Ising model on the rectangular lattice, with J₁, J₂, J₃, J₄ and J₅

The infinite rectangular lattice consists of the integer points (x, y), with metric R² = x² + 2y². Each site has a spin σ = ±1, and H = Σ J σᵢσⱼ, counting each pair once, with couplings labelled by symmetry class.

class | R² | example | pairs per site
1 | 1 | (0,0) to (1,0) | 1
2 | 2 | (0,0) to (0,1) | 1
3 | 3 | (0,0) to (1,1) | 2
4 | 4 | (0,0) to (2,0) | 1
5 | 6 | (0,0) to (2,1) | 2

Bound the ground-state energy per site, E₀, for (J₁, J₂, J₃, J₄, J₅) = (4, 2, 2, 2, 1), (−20, 3, −8, 6, 6), (20, −9, −7, 10, −3), (−12, −3, 8, 6, −5), (−3, −1, 1, 2, 3), (5, −1, 1, 1, 1), (−4, −1, 1, 1, 1) and (−10, −5, −1, 2, 1).

With spatial averages C = ⟨σᵢσⱼ⟩, the energy per site is E = J₁C₁ + J₂C₂ + 2J₃C₃ + J₄C₄ + 2J₅C₅. An inequality that holds in every state of a small cluster can be averaged over all the cluster's symmetry images. That makes it a linear constraint on these moments in any configuration, periodic or not. Below, a, b, c, … are the values on a cluster's sites, in order, and brackets give the classes of their pairs. Each step adds a constraint that the last optimum violates, and minimizes E again. The steps were picked from a wider search, with the final certificate known.

For (4, 2, 2, 2, 1), E = 4C₁ + 2C₂ + 4C₃ + 2C₄ + 2C₅. Term by term, E ≥ −14 at the moments (C₁, C₂, C₃, C₄, C₅) = (−1, −1, −1, −1, −1).
On the triangle a (0,0), b (2,0), c (1,1) [ac, bc in class 3; ab in 4], ⟨(a+b+c)²⟩ = 3 + 4C₃ + 2C₄ ≥ 1, as the sum is odd, so L₁ = 1 + 2C₃ + C₄ ≥ 0. It was −2 at the last optimum; now linear programming gives E ≥ −10 at (−1, −1, −1, 1, −1).
On the triangle a (0,0), b (1,0), c (2,1) [ab in 1; bc in 3; ac in 5], (a+b+c)² ≥ 1 gives L₂ = 1 + C₁ + C₃ + C₅ ≥ 0. It was −2; now E ≥ −8 at (−1, −1, 0, −1, 0).
On (0,0), (1,0), (2,0) [ab, bc in 1; ac in 4], (a+b+c)² ≥ 1 gives L₃ = 1 + 2C₁ + C₄ ≥ 0. It was −2; now E ≥ −6 at (−1, −1, −1, 1, 1).
On (0,0), (1,0), (0,1) [ab in 1; ac in 2; bc in 3], (a+b+c)² ≥ 1 gives L₄ = 1 + C₁ + C₂ + C₃ ≥ 0. It was −2, but (0, −1, 0, −1, −1) still reaches −6.
On (0,0), (2,0), (0,1) [ac in 2; ab in 4; bc in 5], (a+b+c)² ≥ 1 gives L₅ = 1 + C₂ + C₄ + C₅ ≥ 0. It was −2; now E ≥ −14/3 at (−1/3, −1/3, −1/3, −1/3, −1/3).
On a (0,0), b (1,0), c (2,0), d (0,1), e (1,1) [ab, bc, de in 1; ad, be in 2; ae, bd, ce in 3; ac in 4; cd in 5], ⟨(a+b+c+d+e)²⟩ = 5 + 6C₁ + 4C₂ + 6C₃ + 2C₄ + 2C₅ ≥ 1, so L₆ = 2 + 3C₁ + 2C₂ + 3C₃ + C₄ + C₅ ≥ 0. It was −4/3; now E ≥ −18/5 at (−1/5, 1/5, −1/5, −3/5, −3/5).
On a (0,0), b (1,0), c (2,0), d (0,1), e (2,1) [ab, bc in 1; ad, ce in 2; bd, be in 3; ac, de in 4; ae, cd in 5], ⟨(a+b+c+d+e)²⟩ = 5 + 4C₁ + 4C₂ + 4C₃ + 4C₄ + 4C₅ ≥ 1, so L₇ = 1 + C₁ + C₂ + C₃ + C₄ + C₅ ≥ 0. It was −2/5; now E ≥ −10/3 at (−1/3, 1/3, −1/3, −1/3, −1/3).
The certificate is E + 10/3 = (1/3)L₁ + (2/3)L₂ + (1/3)L₃ + (2/3)L₆ + (2/3)L₇, in which no term is negative. From above, a search of periodic cells suggests σ = −1 only where 2x + 3y ≡ 0, 1, 3 mod 6 (6-site cell). Per cell 4 of 6, 2 of 6, 8 of 12, 4 of 6 and 8 of 12 pairs are antiparallel, which matches the optimum, so E₀ = −10/3.
Relative to the ordering energy (a uniformly random configuration’s energy minus this one’s), 10/3, the gap went 320%, 200%, 140%, 80%, 80%, 40%, 8.0%, 0, and dropping one constraint reopens it to 20% (L₁), 20% (L₂), 20% (L₃), 20% (L₆) or 8.0% (L₇). For general couplings the multipliers are (4J₃ + 2J₄ − J₁ − 2J₂ − 2J₅)/6 on L₁, (J₁ − 4J₂ + 2J₃ − 2J₄ + 8J₅)/6 on L₂, (J₁ − J₂ − J₃ + J₄ − J₅)/3 on L₃, (J₁ + 2J₂ + 2J₃ − 2J₄ − 4J₅)/6 on L₆ and (J₂ + 2J₄ + 4J₅ − J₁ − 2J₃)/3 on L₇. Varying J₂ alone, the proof holds for 0 ≤ J₂ ≤ 3. Below 0 the structure is beaten by σ = −1 only where x ≡ 0 mod 2 (2-site cell), with moments (−1, 1, −1, 1, 1). Above 3 it is beaten by σ = −1 only where y ≡ 0 mod 2 (2-site cell), with moments (1, −1, −1, 1, −1).

For (−20, 3, −8, 6, 6), E = −20C₁ + 3C₂ − 16C₃ + 6C₄ + 12C₅. With L₁ to L₇, E ≥ −51 at (1, 1, 1, −1, −1).
On the sites of L₂, (a−b+c)² ≥ 1 gives L₈ = 1 − C₁ − C₃ + C₅ ≥ 0. It was −2; now E ≥ −33 at (1, −1, 1, −1, 1).
On the sites of L₃, (a−b+c)² ≥ 1 gives L₉ = 1 − 2C₁ + C₄ ≥ 0. It was −2; now E ≥ −71/3 at (1/3, −1, 1, −1/3, 1/3).
On the sites of L₁, (a+b−c)² ≥ 1 gives L₁₀ = 1 − 2C₃ + C₄ ≥ 0. It was −4/3; now E ≥ −21 at (1, −1, 1, 1, 1).
On the sites of L₄, (a−b+c)² ≥ 1 gives L₁₁ = 1 − C₁ + C₂ − C₃ ≥ 0. It was −2; now E ≥ −19 at (1/3, −1/3, 1/3, −1/3, −1/3).
On the sites of L₆, ⟨(a−b+c+d−e)²⟩ = 5 − 6C₁ + 4C₂ − 6C₃ + 2C₄ + 2C₅ ≥ 1, so L₁₂ = 2 − 3C₁ + 2C₂ − 3C₃ + C₄ + C₅ ≥ 0. It was −4/3; now E ≥ −87/5 at (1/5, 1/5, 1/5, −3/5, −3/5).
On the sites of L₇, ⟨(a−b+c+d+e)²⟩ = 5 − 4C₁ + 4C₂ − 4C₃ + 4C₄ + 4C₅ ≥ 1, so L₁₃ = 1 − C₁ + C₂ − C₃ + C₄ + C₅ ≥ 0. It was −2/5; now E ≥ −17 at (1/3, 1/3, 1/3, −1/3, −1/3).
The certificate is E + 17 = 10L₈ + 3L₉ + L₁₀ + L₁₂ + L₁₃. Take σ = −1 only where x − y ≡ 0, 1, 2 mod 6 (6-site cell). Per cell 2 of 6, 2 of 6, 4 of 12, 4 of 6 and 8 of 12 pairs are antiparallel, which matches the optimum, so E₀ = −17.
Relative to the ordering energy, 17, the gap went 200%, 94%, 39%, 24%, 12%, 2.4%, 0, and dropping one constraint reopens it to 67% (L₈), 35% (L₉), 12% (L₁₀), 5.9% (L₁₂) or 2.4% (L₁₃). As C₅ = −1/3 + (2/3)L₈ − (1/6)L₉ − (1/6)L₁₀ − (1/3)L₁₂ + (2/3)L₁₃, any configuration within ε of E₀ has −1/3 − (1/3)ε ≤ C₅ ≤ −1/3 + (2/3)ε.

For (20, −9, −7, 10, −3), E = 20C₁ − 9C₂ − 14C₃ + 10C₄ − 6C₅. With L₁ to L₁₃, E ≥ −39 at (−1, 1, 1, 1, 1).
On the sites of L₄, (a+b−c)² ≥ 1 gives L₁₄ = 1 + C₁ − C₂ − C₃ ≥ 0. It was −2; now E ≥ −25 at (0, 1, 0, −1, 1).
On the sites of L₅, (a+b−c)² ≥ 1 gives L₁₅ = 1 − C₂ + C₄ − C₅ ≥ 0. It was −2; now E ≥ −23 at (−1/2, 0, 1/2, 0, 1).
On the sites of L₂, (a+b−c)² ≥ 1 gives L₁₆ = 1 + C₁ − C₃ − C₅ ≥ 0. It was −1; now E ≥ −59/3 at (−1/3, 1/3, 1/3, −1/3, 1/3).
On the sites of L₆, ⟨(a+b+c−d−e)²⟩ = 5 + 6C₁ − 4C₂ − 6C₃ + 2C₄ − 2C₅ ≥ 1, so L₁₇ = 2 + 3C₁ − 2C₂ − 3C₃ + C₄ − C₅ ≥ 0. It was −4/3; now E ≥ −73/5 at (−1/5, −1/5, 1/5, −3/5, 3/5).
On the sites of L₇, ⟨(a+b+c−d−e)²⟩ = 5 + 4C₁ − 4C₂ − 4C₃ + 4C₄ − 4C₅ ≥ 1, so L₁₈ = 1 + C₁ − C₂ − C₃ + C₄ − C₅ ≥ 0. It was −2/5; now E ≥ −41/3 at (−1/3, −1/3, 1/3, −1/3, 1/3).
The certificate is E + 41/3 = (11/3)L₃ + (2/3)L₁₀ + (1/3)L₁₆ + (10/3)L₁₇ + (7/3)L₁₈. Take σ = −1 only where x − y ≡ 0 mod 3 (3-site cell). Per cell 2 of 3, 2 of 3, 2 of 6, 2 of 3 and 2 of 6 pairs are antiparallel, which matches the optimum, so E₀ = −41/3.
Relative to the ordering energy, 41/3, the gap went 185%, 83%, 68%, 44%, 6.8%, 0, and dropping one constraint reopens it to 13% (L₃), 2.4% (L₁₀), 2.4% (L₁₆), 24% (L₁₇) or 6.8% (L₁₈). The simpler choice of σ = −1 only where x ≡ 0 mod 2 (2-site cell) has moments (−1, 1, −1, 1, 1), so the certificate's nonzero term is L₁₀ = 4, and it lies (2/3)·4 = 8/3 above the lower bound.

For (−12, −3, 8, 6, −5), E = −12C₁ − 3C₂ + 16C₃ + 6C₄ − 10C₅. With L₁ to L₁₈, E ≥ −35 at (1, 1, −1, 1, 1).
On the sites of L₂, (b+c−a)² ≥ 1 gives L₁₉ = 1 − C₁ + C₃ − C₅ ≥ 0. It was −2; now E ≥ −17 at (1/2, 1, −1/2, 0, 0).
On the sites of L₄, (b+c−a)² ≥ 1 gives L₂₀ = 1 − C₁ − C₂ + C₃ ≥ 0. It was −1; now E ≥ −47/3 at (1/3, 1/3, −1/3, −1/3, 1/3).
On the sites of L₇, ⟨(b+d+e−a−c)²⟩ = 5 − 4C₁ − 4C₂ + 4C₃ + 4C₄ − 4C₅ ≥ 1, so L₂₁ = 1 − C₁ − C₂ + C₃ + C₄ − C₅ ≥ 0. It was −2/3; now E ≥ −14 at (1/2, 0, −1/2, 0, 0).
On the sites of L₆, ⟨(a−b+c−d+e)²⟩ = 5 − 6C₁ − 4C₂ + 6C₃ + 2C₄ − 2C₅ ≥ 1, so L₂₂ = 2 − 3C₁ − 2C₂ + 3C₃ + C₄ − C₅ ≥ 0. It was −1; now E ≥ −41/3 at (1/3, −1/3, −1/3, −1/3, 1/3).
The certificate is E + 41/3 = (8/3)L₁ + (2/3)L₉ + (22/3)L₁₉ + (7/3)L₂₁ + (1/3)L₂₂. Take σ = +1 only where x + 3y ≡ 0, 1 mod 6 (6-site cell). Per cell 2 of 6, 4 of 6, 8 of 12, 4 of 6 and 4 of 12 pairs are antiparallel, which matches the optimum, so E₀ = −41/3.
Relative to the ordering energy, 41/3, the gap went 156%, 24%, 15%, 2.4%, 0, and dropping one constraint reopens it to 9.8% (L₁), 2.4% (L₉), 54% (L₁₉), 6.8% (L₂₁) or 2.4% (L₂₂). For general couplings the multipliers are (J₁ + 2J₂ + 4J₃ + 2J₄ + 2J₅)/6 on L₁, (J₂ + J₄ + J₅ − J₁ − J₃)/3 on L₉, (4J₂ + 2J₃ − J₁ − 2J₄ − 8J₅)/6 on L₁₉, (J₁ − J₂ − 2J₃ + 2J₄ − 4J₅)/3 on L₂₁ and (2J₃ + 4J₅ − J₁ − 2J₂ − 2J₄)/6 on L₂₂. Varying J₄ alone, the proof holds for 4 ≤ J₄ ≤ 7. Below 4 the structure is beaten by σ = −1 only where x ≡ 0 mod 2 (2-site cell), with moments (−1, 1, −1, 1, 1). Above 7 it is beaten by σ = −1 only where x + 2y ≡ 0, 1 mod 4 (4-site cell), with moments (0, −1, 0, −1, 1).

For (−3, −1, 1, 2, 3), E = −3C₁ − C₂ + 2C₃ + 2C₄ + 6C₅. With L₁ to L₂₂, E ≥ −9 at (0, 1, 0, −1, −1).
The certificate is E + 9 = (3/4)L₁ + (5/4)L₉ + (1/2)L₂₀ + (1/2)(1 − C₂) + 6(1 + C₅). Take σ = −1 only where x ≡ 0, 1 mod 4 (4-site cell). Per cell 2 of 4, 0 of 4, 4 of 8, 4 of 4 and 8 of 8 pairs are antiparallel, which matches the optimum, so E₀ = −9.
As C₄ = −1 + (1/2)L₁ + (1/2)L₉ − L₂₀ + (1 − C₂), and C₄ ≥ −1 always, any configuration within ε of E₀ has −1 ≤ C₄ ≤ −1 + 2ε.

For (5, −1, 1, 1, 1), E = 5C₁ − C₂ + 2C₃ + C₄ + 2C₅. With L₁ to L₂₂, E ≥ −5 at (−1, 1, −1, 1, 1).
The certificate is E + 5 = 2L₂ + L₃ + (1 + C₁) + (1 − C₂). Take σ = −1 only where x ≡ 0 mod 2 (2-site cell). Per cell 2 of 2, 0 of 2, 4 of 4, 0 of 2 and 0 of 4 pairs are antiparallel, which matches the optimum, so E₀ = −5.
Relative to the ordering energy, 5, dropping one constraint reopens the gap to 33% (L₂). Dropping just L₃ costs nothing. For general couplings the multipliers are J₃ − J₅ on L₁, 2J₅ on L₂, J₄ + J₅ − J₃ on L₃, J₁ + 2J₃ − 2J₄ − 4J₅ on (1 + C₁) and −J₂ on (1 − C₂). Varying J₅ alone, the proof holds for 0 ≤ J₅ ≤ 1.

For (−4, −1, 1, 1, 1), E = −4C₁ − C₂ + 2C₃ + C₄ + 2C₅. With L₁ to L₂₂, E ≥ −6 at (1, −1, −1, 1, −1).
The certificate is E + 6 = (1/2)L₁ + (1/2)L₉ + L₂₀ + 2(1 − C₁) + 2(1 + C₅). Take σ = −1 only where y ≡ 0 mod 2 (2-site cell). Per cell 0 of 2, 2 of 2, 4 of 4, 0 of 2 and 4 of 4 pairs are antiparallel, which matches the optimum, so E₀ = −6.
The simpler choice of σ = +1 everywhere has moments (1, 1, 1, 1, 1), so the certificate's nonzero terms are L₁ = 4 and 1 + C₅ = 2, and it lies (1/2)·4 + 2·2 = 6 above the lower bound.

For (−10, −5, −1, 2, 1), E = −10C₁ − 5C₂ − 2C₃ + 2C₄ + 2C₅. With L₁ to L₂₂, E ≥ −13 at (1, 1, 1, 1, 1).
The certificate is E + 13 = 2L₈ + 2L₉ + 4(1 − C₁) + 5(1 − C₂). Take σ = +1 everywhere. Per cell 0 of 1, 0 of 1, 0 of 2, 0 of 1 and 0 of 2 pairs are antiparallel, which matches the optimum, so E₀ = −13.
For general couplings the multipliers are 2J₅ on L₈, J₄ on L₉, −J₁ − 2J₄ − 2J₅ on (1 − C₁), −J₂ on (1 − C₂) and −2J₃ − 2J₅ on (1 − C₃). Varying J₄ alone, the proof holds for 0 ≤ J₄ ≤ 4. Above 4 the structure is beaten by σ = −1 only where x ≡ 0, 1 mod 4 (4-site cell), with moments (0, 1, 0, −1, −1).

The searches whose results were kept took 0.03 s, with candidate clusters and inequalities already listed.